Density-matrix conditions for a C₁₂H₁₂ non-Kekulé diradical with one square in the Hubbard model

The molecule is C₁₂H₁₂, with the SMILES [CH2]C(=C)C=C(C=C)C1=CC([CH2])=C1. Its 12 carbons, numbered in that order, have one π orbital each, and the 12 bonds are 1–2–3, 4–5–6–7, 8–9–10–11, 2–4, 5–8, 8–12 and 10–12. The Hamiltonian is H = −t Σ hᵢⱼ + U Σ nᵢ↑nᵢ↓, where hᵢⱼ = Σσ (c†ᵢσ cⱼσ + h.c.) hops along a bond. Here t = 1 and U = 4, so energies are in units of t.

We bound E₀, the lowest energy of this finite lattice model with 12 π electrons and any spin, by minimizing ⟨H⟩ under conditions that every two-electron density matrix obeys. The dual solutions are verified in interval arithmetic.

Bounds are rounded outwards (lower ones down, upper ones up, after a tiny safety margin that can shift even round values). Gaps, gains and their percentages come from the printed numbers.

The Hückel levels are ±2.346, ±1.886, ±1.465, ±0.803, ±0.384 and 0 (twice), so 12 free electrons leave an open shell, with two in the two orbitals at 0. The best determinant found, which breaks spin symmetry with |n↑ − n↓| up to 0.89, gives E₀ ≤ −5.422 and a Lanczos vector of spin 0 over 853,776 determinants gives E₀ ≤ −6.433, a correlation energy of 1.011.

Averaged over spin rotations and the four permutations of the atoms that preserve H, the one- and two-electron density matrices have 2967 distinct entries, which fix ⟨H⟩ and are tied by ⟨Σnᵢ⟩ = 12 and ⟨c†c(Σnᵢ − 12)⟩ = 0. Condition D asks for ⟨A†A⟩ ≥ 0 for every combination A of products cc, which gives blocks of 78 singlet and 66 triplet pairs. Alone, it lets all 66 electron pairs take the ground state of two electrons with the one-body terms divided by 11. That energy is at least −0.3890 for a singlet and −0.3848 for a triplet, so E₀ ≥ 66×(−0.3890) = −25.6740. This puts 9.51 electrons in one orbital.

Q does the same for c†c†, and G for c†c less a constant, with 144 charge and 144 spin operators. T1 and T2 ask for ⟨A†A + AA†⟩ ≥ 0 with A made of ccc or of c†cc, in which three-electron terms cancel. Here their terms lie on at most two atoms or on one of the 16 connected triples. Symmetry splits the blocks further.

conditions | largest block | seconds | E₀ ≥ | gap/correlation energy
DQ | 57 | 8.4 | −9.589 | 312%
DG | 102 | 23 | −6.980 | 54%
DQG | 102 | 24 | −6.908 | 47%
DQG + T1 | 113 | 32 | −6.750 | 31%
DQG + T2 terms within a bond | 102 | 26 | −6.908 | 47%
DQG + T2 terms on any two atoms | 286 | 40 | −6.713 | 28%
DQG + T1 + T2 | 349 | 64 | −6.622 | 19%

The optima found violate the missing conditions by these lowest eigenvalues, for A with a unit vector of coefficients over distinct products of spin orbitals.

optimum | Q (singlet, triplet) | G (charge, spin) | T1 (spin ½, 3/2) | T2 (spin ½, 3/2)
D | −4.8, −4.8 | −21, −48 | −3.7, −2.6 | −23, −22
DQ | imposed | −0.90, −0.77 | −0.12, −0.065 | −0.85, −0.73
DG | −0.076, −0.012 | imposed | −0.056, −0.032 | −0.080, −0.037
DQG | imposed | imposed | −0.020, −0.031 | −0.049, −0.041
DQG + T1 | imposed | imposed | imposed | −0.039, −0.025

A most violated T2 operator at the DQG optimum has 11%, 81% and 8% of its weight on one, two and three atoms. Of the 0.286 that T1 and T2 gain together, T1 alone brings 55% and T2 within bonds 0%. Taking one block out of DQG lowers its unrounded bound by 0.399 for G's spin block, 0.169 for G's charge block, 0.067 for D's singlets and 0.067 for Q's singlets, and by under 0.001 for D's triplets or Q's triplets. Some of the uncertified optimal moments compare with the symmetry-averaged trial state's as follows.

moment | DQ | DQG | all five | trial state
⟨n₁↑n₁↓⟩ | 0.035 | 0.051 | 0.053 | 0.055
⟨n₂↑n₂↓⟩ | 0.060 | 0.112 | 0.121 | 0.121
⟨n₄↑n₄↓⟩ | 0.049 | 0.082 | 0.093 | 0.097
⟨n₅↑n₅↓⟩ | 0.055 | 0.107 | 0.119 | 0.120
⟨n₆↑n₆↓⟩ | 0.050 | 0.094 | 0.098 | 0.098
⟨h₁₂⟩ | 1.126 | 0.953 | 0.957 | 0.971
⟨h₂₄⟩ | 0.674 | 0.814 | 0.791 | 0.724
⟨h₄₅⟩ | 1.312 | 1.006 | 1.067 | 1.107
⟨h₅₆⟩ | 0.677 | 0.775 | 0.734 | 0.677
⟨h₅₈⟩ | 0.689 | 0.824 | 0.802 | 0.730
⟨S₁·S₂⟩ | −0.888 | −0.356 | −0.337 | −0.335
⟨S₂·S₄⟩ | −0.308 | −0.239 | −0.202 | −0.176
⟨S₄·S₅⟩ | −1.081 | −0.332 | −0.355 | −0.386
⟨S₅·S₆⟩ | −0.324 | −0.210 | −0.181 | −0.149
natural occupation 5 | 1.783 | 1.444 | 1.436 | 1.473
natural occupation 6 | 1.000 | 1.000 | 1.000 | 1.000
natural occupation 7 | 1.000 | 1.000 | 1.000 | 1.000
natural occupation 8 | 0.217 | 0.557 | 0.564 | 0.527

As U varies, the first three rungs give these lower bounds.

U | best determinant | trial spin | E₀ ≤ | DQ | DG | DQG | last gap/correlation energy
−4 | −29.422 | 0 | −30.433 | −264.001 | −31.039 | −30.908 | 47%
1 | −11.056 | 0 | −11.269 | −12.019 | −11.351 | −11.336 | 31%
2 | −8.592 | 0 | −9.247 | −10.978 | −9.499 | −9.456 | 32%
4 | −5.422 | 0 | −6.433 | −9.589 | −6.980 | −6.908 | 47%
8 | −2.923 | 0 | −3.750 | −7.900 | −4.413 | −4.358 | 74%
16 | −1.490 | 0 | −1.976 | −6.047 | −2.488 | −2.468 | 101%